Anticommutation bounds for the Kitaev–Ising model on a pair of 6-rings joined through a linking site

With Pauli matrices X, Y, Z on 13 sites, H is the sum of
−ZᵢZⱼ − 2XᵢXⱼ on i–j = 1–6, 3–4, 7–13, 11–12
−ZᵢZⱼ − 2YᵢYⱼ on i–j = 1–13, 2–3, 4–5, 7–12, 8–9, 10–11
−3ZᵢZⱼ on i–j = 1–2, 5–6, 7–8, 9–10
Bound its lowest eigenvalue E₀.

Bounds, including those on the stars' eigenvalues, are rounded outwards (lower ones down, upper ones up). Percentages come from the printed bounds.

The 24 terms alone give E₀ ≥ −10×1 − 10×2 − 4×3 = −42. If strings P anticommute in pairs, (Σ cP)² = Σ c². Split H into such groups, and add up their minima:
  −2X₁X₆ − 2Y₁Y₁₃ − 3Z₁Z₂ ≥ −√17
  −Z₃Z₄ − 2Y₂Y₃ ≥ −√5
  −2X₃X₄ − Z₂Z₃ ≥ −√5
  −2X₇X₁₃ − 2Y₇Y₁₂ − 3Z₇Z₈ ≥ −√17
  −Z₁₁Z₁₂ − 2Y₁₀Y₁₁ ≥ −√5
  −2X₁₁X₁₂ − Z₁₀Z₁₁ ≥ −√5
  −2Y₄Y₅ − 3Z₅Z₆ ≥ −√13
  −2Y₈Y₉ − 3Z₉Z₁₀ ≥ −√13
  the 6 terms left, one by one, ≥ −6
So E₀ ≥ −6×1 − 2×√17 − 4×√5 − 2×√13 ≥ −30.402.

Halving some terms between two groups does better:
  −Z₁Z₆ ≥ −1
  −X₁X₆ − Z₁Z₁₃ ≥ −√2
  −X₁X₆ − Y₁Y₁₃ − 1.5Z₁Z₂ ≥ −√4.25
  −Z₃Z₄ − Y₂Y₃ ≥ −√2
  −X₃X₄ − Z₂Z₃ ≥ −√2
  −X₃X₄ − Z₄Z₅ ≥ −√2
  −Z₇Z₁₃ − Y₁Y₁₃ ≥ −√2
  −2X₇X₁₃ − 2Y₇Y₁₂ − 3Z₇Z₈ ≥ −√17
  −Z₁₁Z₁₂ − Y₁₀Y₁₁ ≥ −√2
  −X₁₁X₁₂ − Z₇Z₁₂ ≥ −√2
  −X₁₁X₁₂ − Z₁₀Z₁₁ ≥ −√2
  −Y₂Y₃ − 1.5Z₁Z₂ ≥ −√3.25
  −2Y₄Y₅ − 3Z₅Z₆ ≥ −√13
  −Z₈Z₉ ≥ −1
  −2Y₈Y₉ − 1.5Z₉Z₁₀ ≥ −2.5
  −Y₁₀Y₁₁ − 1.5Z₉Z₁₀ ≥ −√3.25
So E₀ ≥ −2×1 − 8×√2 − √4.25 − √17 − 2×√3.25 − √13 − 2.5 ≥ −29.210.

Or split H into stars, each with half of each of one site's bonds. Their lowest eigenvalues are at least −2.95 for {1,7}, −2.303 for {2,5,6,8,9,10} and −2.001 for {3,4,11,12,13}, so E₀ ≥ −29.723.

From above, take a stabilizer state with Z₁Z₆ = Z₃Z₄ = Z₇Z₁₃ = Z₁₁Z₁₂ = Z₁Z₁₃ = Z₂Z₃ = Z₄Z₅ = Z₇Z₁₂ = Z₈Z₉ = Z₁₀Z₁₁ = Z₁Z₂ = Z₇Z₈ = +1. Then Z₅Z₆ = Z₁Z₆·Z₃Z₄·Z₂Z₃·Z₄Z₅·Z₁Z₂ = +1 and Z₉Z₁₀ = Z₁₁Z₁₂·Z₇Z₁₂·Z₈Z₉·Z₁₀Z₁₁·Z₇Z₈ = +1. The other 10 terms average 0, as each anticommutes with one of these (X₁X₆ with Z₁Z₁₃, X₃X₄ with Z₂Z₃, X₇X₁₃ with Z₁Z₁₃, X₁₁X₁₂ with Z₇Z₁₂, Y₁Y₁₃ with Z₁Z₆, Y₂Y₃ with Z₃Z₄, Y₄Y₅ with Z₃Z₄, Y₇Y₁₂ with Z₇Z₁₃, …). So E₀ ≤ −4×3 − 10×1 = −22.

A Lanczos vector on 8192 states certifies E₀ ≤ −26.75440. Relative to that upper bound, the groups are 9.2% off, the stars 11% and the stabilizer state 18%. A moment bound minimizes ⟨H⟩ requiring only ⟨O†O⟩ ≥ 0, for O in the span of 1 and:
  the 39 single Paulis (134 moments after symmetry): no gain over −42
  the 24 terms, knowing only which anticommute (Lovász): E₀ ≥ −28.852, 7.8% off
  the terms, with their true products (269 moments): E₀ ≥ −28.852, 7.8% off
  + all strings on a site or bond (932 moments, 0.4 s): E₀ ≥ −27.411, 2.5% off
  + products of touching terms (1715 moments, 2 s): E₀ ≥ −26.947, 0.72% off

Uncertified means of each type of term:
term | Lovász | last relaxation | a ground state
ZZ on 1–6, 3–4, 7–13, … | 0.810 | 0.815 | 0.832
XX | 0.605 | 0.483 | 0.466
ZZ on 1–13, 2–3, 4–5, … | 0.784 | 0.809 | 0.814
YY | 0.583 | 0.450 | 0.425
ZZ on 1–2, 5–6, 7–8, … | 0.756 | 0.798 | 0.811